Pairing of 39 active electrons in shells on a sphere's surface: quasi-spin bounds

Above three frozen levels, the model keeps four levels (l=3, l=4, l=5, l=6) at ε = 0, 4, 9, 15 (in model units), with room for 7, 9, 11, 13 time-reversed pairs. Of the 39 electrons, one in l=4 stays unpaired (seniority 1), and its fixed energy 4 is left out. With p_j pairs in level j, and S₊ = Σ S_j₊ creating a pair in any state,
H = 8 p₂ + 18 p₃ + 30 p₄ − G S₊S₋, G = 0.6.
Bound the lowest energy E in this sector.

Bounds are rounded outwards (lower ones down, upper ones up), and the terms that go into them to the safe side. Gaps come from the printed numbers, unless stated otherwise.

Blocking leaves Ω = 7, 8, 11, 13 places for 19 pairs. The levels are quasi-spins 7/2, 4, 11/2, 13/2, with S_j₊S_j₋ = p_j(Ω_j − p_j + 1). The Fermi sea p = (7, 8, 4, 0) gives E ≤ 136 − 0.6·(7·1 + 8·1 + 4·8) = 107.8. The total quasi-spin is ≤ 39/2, so its Casimir gives S₊S₋ ≤ 19·21 = 399 and E ≥ 136 − 0.6·399 = −103.4. The state φ that attains 399 fills each level to 19/39, and has energy (19/39)·652 − 239.4 ≤ 78.3.

Pair vibrations (RPA). Close the lowest two levels, with 15 pairs and energy 64. Let b = S_j₋/√Ω_j above and S_j₊/√Ω_j below. Then b†b is at most the number of excitations and [b, b†] ≤ 1, so Bogoliubov's sum of squares for true bosons, if stable, still bounds H from below. Give the bosons the coupling 0.19, and bound the other 0.41 of G by the Casimir. The modes solve
7/z + 8/(z − 8) + 11/(18 − z) + 13/(30 − z) = 1/0.19.
At z = 13.68 the left side is at most 0.5117 + 1.4085 + 2.5463 + 0.7966 < 1/0.19, so this chemical potential is stable, and the roots below that are ≤ 1.31 and 11.57. Their shifts from the closed levels give the zero-point energy, and the four extra pairs count at the chemical potential, so E ≥ 64 + 4·13.68 − (1.31 − 0) − (11.57 − 8) − 0.41·399 ≥ −49.8.

Cauchy–Schwarz. Here the hole ordering S₊S₋ = S₋S₊ − 1 does better. With weights w = 0.15, 0.21, 0.31, 0.33 of sum 1, S₋S₊ ≤ Σ S_j₋S_j₊/w_j, so H ≥ Σ f_j(p_j) + 0.6 with convex f_j:
f₁ = −(0.6/0.15)(p + 1)(7 − p), increments −20.0, −12.0, −4.0, 4.0, 12.0, 20.0, 28.0
f₂ = 8 p − (0.6/0.21)(p + 1)(8 − p), increments −9.1, −3.4, 2.3, 8.0, 13.7, 19.4, 25.1, 30.9
f₃ = 18 p − (0.6/0.31)(p + 1)(11 − p), increments 0.6, 4.5, 8.3, 12.2, …, 39.3
f₄ = 30 p − (0.6/0.33)(p + 1)(13 − p), increments 10.0, 13.6, 17.3, 20.9, …, 53.6
The 19 smallest increments end at 19.4 (next: 19.9) and give p = (5, 6, 5, 3), so E ≥ −48 + 8 + 20.32 + 17.27 + 0.6 ≥ −1.9.

Barta. No off-diagonal element of H is positive, so E is at least the least local energy Hψ/ψ of any ψ > 0. With the amplitude Π x_j^p_j on each placement of the 19 pairs, Hψ/ψ = Σ 2ε_j p_j − G[19 + (Σ p_j/x_j)(Σ (Ω_j − p_j) x_j)]. For x = 1, 0.9, 0.54, 0.36, the five lowest of the 724 fillings p and the highest are
(7, 8, 4, 0): 136 − 0.6·(19 + 23.3·8.46) ≥ 6.3
(7, 1, 11, 0): 206 − 0.6·(19 + 28.49·10.98) ≥ 6.9
(7, 7, 5, 0): 146 − 0.6·(19 + 24.04·8.82) ≥ 7.3
(0, 0, 6, 13): 498 − 0.6·(19 + 47.223·16.9) ≥ 7.7
(7, 2, 10, 0): 196 − 0.6·(19 + 27.741·10.62) ≥ 7.8
(0, 8, 0, 11): 394 − 0.6·(19 + 39.445·13.66) ≥ 59.3
So E ≥ 6.3.

Two-level pieces. Write H as a sum of three pieces, each with one step of the spectrum and a share of G, so that E is at least the sum of their minima. With q pairs above level k, a piece is tridiagonal in q, for two quasi-spins that Perron–Frobenius makes maximal.
k | piece | quasi-spins | q | lowest ≥
1 | 8 q − 0.09 S₊S₋ | 7/2, 16 | 12 to 19 | 70.62
2 | 10 q − 0.246 S₊S₋ | 15/2, 12 | 4 to 19 | −5.63
3 | 12 q − 0.264 S₊S₋ | 13, 13/2 | 0 to 13 | −58.47
Piece 1 has diagonal (72.69, 79.52, 86.71, 94.26, 102.17, 110.44, 119.07, 128.06) and off-diagonal −0.09·(√1820, √3192, √4050, √4352, √4080, √3240, √1862). Shifted by −70.62, its pivots are 2.07, 1.78, 1.55, 2.48, 17.3, 37.9, 47.8, 57 > 0.
Summing all three, E ≥ 6.5.

The projected BCS state (S₁₊ + 0.72 S₂₊ + 0.45 S₃₊ + 0.27 S₄₊)¹⁹|blocked⟩/19! has a squared norm of about 6.09, the t¹⁹ coefficient of (1 + t)⁷ (1 + 0.5184 t)⁸ (1 + 0.2025 t)¹¹ (1 + 0.0729 t)¹³. It has ⟨p⟩ ≈ 5.67, 5.47, 4.96, 2.90 and, from unrounded values, Σ 2ε_j⟨p_j⟩ ≤ 220.089 and ⟨S₊S₋⟩ ≥ 322.0461, so E ≤ 220.089 − 0.6·322.0461 ≤ 26.862. Barta's least and greatest local energies Hψ/ψ for a converged ψ > 0 (724 components, 20 ms) give 26.788 ≤ E ≤ 26.789, with ⟨p⟩ ≈ 5.68, 5.50, 4.99, 2.83. That upper bound is a gain of 81.011 on the sea, of which this projected state misses 0.090%.

The column G = 0.6 gives the gap from each lower bound above to 26.789, as a share of that gain. The other two use their own gains, and retuned, unrounded bounds.
method | G = 0.15 | G = 0.6 | G = 2.4 | time
Casimir | 1872% | 161% | 25% | <1 ms
bosons | 139% | 95% | 17% | 70 ms
Cauchy–Schwarz | 253% | 35% | 20% | 50 ms
Barta | 272% | 25% | 1.2% | 30 ms
two-level pieces | 381% | 25% | 0.93% | 20 ms